Proving the ground-state spin of a complete bipartite graph of 2 and 5 sites as a site energy varies

The seven sites have one orbital each, and the 10 bonds are 2–3, 1–3, 1–4, 1–5, 1–6, 1–7, 2–4, 2–5, 2–6 and 2–7. The Hamiltonian is H = −t Σ hᵢⱼ + U Σ nᵢ↑nᵢ↓ + V Σ (nᵢ − 1)(nⱼ − 1), where hᵢⱼ = Σσ (c†ᵢσ cⱼσ + h.c.) hops along a bond. Here t = 1, U = 4 and V = 1.5 on the bonds, so energies are in units of t.

Let H(λ) be this Hamiltonian with the energy of sites 1 and 2 raised by λ. E(S) is the finite model's lowest energy with seven electrons and total spin S. Which spin is lowest at each point of 0 ≤ λ ≤ 1.5?

Lower bounds are rounded down, intervals where the spin is proved are rounded inwards, and those that contain a crossing outwards. Percentages come from the printed intervals.

Values on a grid prove nothing in between, but each E is a minimum of functions linear in λ, and so is concave. It therefore lies above the chord through any two lower bounds, between their points, and below the straight line ⟨H(λ)⟩ of any one trial state, whose slope is that state's occupation of the shifted sites. The lower bounds below come from verified Cholesky factorizations (the numbers of multiplets are 784 for S = 1/2 and 392 for S = 3/2; 0.7 s in all), and the lines from the lowest state at each point, rounded upwards.

λ | E(1/2) ≥ | line above E(1/2) | E(3/2) ≥ | line above E(3/2) | other spins ≥
0 | −4.0504 | −4.0503 + 2.0001λ | −4.4317 | −4.4316 + 2.0001λ | −4.1111
0.8 | −2.7778 | −3.4526 + 0.8436λ | −2.8706 | −4.3927 + 1.9029λ | −2.5545
0.89 | −2.7030 | −3.4317 + 0.8189λ | −2.6998 | −4.3835 + 1.892λ | −2.3848
1 | −2.6145 | −3.4058 + 0.7914λ | −2.5209 | −3.2673 + 0.7465λ | −2.1789
1.5 | −2.2457 | −3.2783 + 0.6886λ | −2.1719 | −3.1516 + 0.6532λ | −1.2632

The lines above E(3/2) from λ = 0 and 0.8 meet at λ ≈ 0.40021, at a height of −3.6311. The nearest rival chord, under E(1/2), is at −3.4138 there and clears both ends too, so S = 3/2 on that whole interval. Between λ = 0.8 and 0.89, the chord under E(1/2) minus the line −4.3927 + 1.9029λ above E(3/2) goes from 0.09258 to −0.003881, which gives S = 3/2 from 0.8 up to 0.886. The points were chosen one at a time, each near the middle of a long stretch that was still open. Using every interval's chords and the lines from its two ends, they decide this much:

point added | proved | share of the range left open
0 and 1.5 | S = 3/2 on (0, 0.47); S = 1/2 on (1.42, 1.5) | 63%
1 | S = 3/2 on (0, 0.67); S = 1/2 on (0.92, 1.5) | 17%
0.8 | S = 3/2 on (0, 0.885); S = 1/2 on (0.903, 1.5) | 1.2%
0.89 | S = 3/2 on (0, 0.88681); S = 1/2 on (0.88715, 1.5) | 0.023%

The quartet and the doublet cross somewhere in 0.88681 ≤ λ ≤ 0.88715. At λ = 0.89 their lines' slopes are 1.892 and 0.8189, so raising λ favours the doublet.